Positive kernels for the spin-½ chain with Heisenberg couplings 1/r² (the Haldane–Shastry chain)

Each site n ∈ ℤ has a spin Sₙ of length ½ (ħ = 1), and

H = Σₙ Σᵣ J(r) Sₙ·Sₙ₊ᵣ,

with J(r) = 1/r² for every r ≥ 1. Bound the ground-state energy per site, e, with no cut-off on the range.

Bounds are rounded outwards (lower ones down, upper ones up), and each term of a lower bound, such as the self-energy, is rounded down. Gaps and percentages come from the printed numbers.

For a block of ℓ adjacent spins with total spin T, let Q(ℓ) = T² ≥ 0. Summed over positions, it holds each pair at distance r < ℓ with weight 2(ℓ − r), and each Sₙ² with weight ℓ. Since J = 1, 1/4, 1/9, 1/16, 1/25, 1/36, … is convex, the numbers a(ℓ) = [J(ℓ − 1) − 2J(ℓ) + J(ℓ + 1)]/2 are positive: a(4) = 47/3600, a(5) = 37/7200, a(6) ≈ 0.00243, a(7) ≈ 0.00129, …. Per site, the sum of a(ℓ)Q(ℓ) over ℓ ≥ 4 is ½G(0) Sₙ² + Σᵣ G(r) Sₙ·Sₙ₊ᵣ, where G equals J for r ≥ 3 and continues inwards along a straight line, G(2) = 23/144, G(1) = 5/24 and G(0) = 37/144. G is called a positive kernel because this operator is nonnegative. Odd blocks have half-integer spin and Q ≥ 3/4, so it is even at least (3/4)[a(5) + a(7) + …] ≥ 0.0055.

Taking that operator out of H leaves J − G = 19/24 at r = 1 and 13/144 at r = 2, and the self-energy −(37/288) Sₙ² = −37/384. Apart from that constant, this is the sum of the translates of

K = (19/48) (S₁·S₂ + S₂·S₃) + (13/144) S₁·S₃,

and so at least K's lowest level per site. The sectors of K begin at −215/576 ≈ −0.3733 for total spin ½ (2 multiplets) and 127/576 ≈ 0.220 for 3/2 (1). So e ≥ −0.3733 − 0.0964 + 0.0055 = −0.4642.

A matrix-product state of bond dimension 24, with blocks of over 49 spins bounded piecewise by Cauchy–Schwarz, gives e ≤ −0.4111. It has ⟨Q(4)⟩ = 0.76, ⟨Q(5)⟩ = 0.87, ⟨Q(6)⟩ = 0.83, ⟨Q(7)⟩ = 0.91 and ⟨Q(12)⟩ = 0.96. Its Σ a(ℓ)[⟨Q(ℓ)⟩ − min Q(ℓ)] over 4 ≤ ℓ ≤ 49 is 0.0143, which is 27% of the gap from −0.4111 down to −0.4642.

Using only blocks with ℓ ≥ 6 gives G(0), …, G(4) ≈ 0.1011, 0.0889, 0.0767, 0.0644, 0.0522, so J − G ≈ 0.9111, 0.1733, 0.0467, 0.0103. Sharing each remaining term unevenly among its copies on five spins gives

K = 0.2 S₁·S₂ + 0.25555 S₂·S₃ + 0.25555 S₃·S₄ + 0.2 S₄·S₅ + 0.1 S₁·S₃ − 0.0267 S₂·S₄ + 0.1 S₃·S₅ + 0.02335 S₁·S₄ + 0.02335 S₂·S₅ + 0.0103 S₁·S₅.

The sectors of K begin at −0.39904 for total spin ½, −0.202 for 3/2 and 0.28535 for 5/2. So e ≥ −0.3991 − 0.0380 (self-energy) + 0.0016 (odd blocks) − 0.0001 (rounding of the couplings) = −0.4356.

Below, couplings that fit in a cluster are bounded by minimizing over density matrices with equal left and right marginals. The longer ones are each set to their least value, −0.75 J(r), or absorbed in a kernel that equals J at those distances. It is the straight line, or an optimized one that may hold any squares of weighted sums of 25 adjacent spins and reweight the odd blocks. A gap is the distance to −0.4111 as a fraction of |e| ≈ 0.4111.

spins | ΣJ beyond the cluster | bond by bond | gap | straight line | gap | optimized | gap | its time
3 | 0.39 | −0.734 | 79% | −0.4641 | 13% | −0.463 | 13% | 0.07 s
4 | 0.28 | −0.706 | 72% | −0.4641 | 13% | −0.463 | 13% | 0.08 s
5 | 0.22 | −0.595 | 45% | −0.435 | 5.8% | −0.435 | 5.8% | 0.1 s
6 | 0.18 | −0.583 | 42% | −0.435 | 5.8% | −0.435 | 5.8% | 0.1 s
7 | 0.15 | −0.537 | 31% | −0.425 | 3.4% | −0.425 | 3.4% | 0.3 s
8 | 0.13 | −0.531 | 29% | −0.425 | 3.4% | −0.425 | 3.4% | 0.2 s
9 | 0.12 | −0.507 | 23% | −0.4197 | 2.1% | −0.4195 | 2.0% | 0.5 s
10 | 0.11 | −0.503 | 22% | −0.4197 | 2.1% | −0.4195 | 2.0% | 5 s

Altogether −0.4195 ≤ e ≤ −0.4111. The lower bound comes from the table's optimized entry for ten spins, by a separate certificate that is not printed. On ten spins the optimized kernel leaves a gap of 0.0084, 11 times smaller than the 0.0919 from bounding far bonds one by one. The kernels there, and the uncertified means of Sₙ·Sₙ₊ᵣ, are:

r | J | straight-line G | optimized G | mean with the optimized G | in the trial state
0 | – | 0.027 | 0.031 | – | –
1 | 1.0 | 0.026 | 0.031 | −0.451 | −0.442
2 | 0.25 | 0.024 | 0.029 | 0.180 | 0.169
3 | 0.11 | 0.022 | 0.027 | −0.157 | −0.133
4 | 0.063 | 0.020 | 0.025 | 0.116 | 0.089
5 | 0.040 | 0.019 | 0.023 | −0.125 | −0.078
6 | 0.028 | 0.017 | 0.020 | 0.116 | 0.060
7 | 0.020 | 0.015 | 0.017 | −0.157 | −0.055
8 | 0.016 | 0.013 | 0.015 | 0.180 | 0.046
9 | 0.012 | 0.012 | 0.012 | −0.451 | −0.043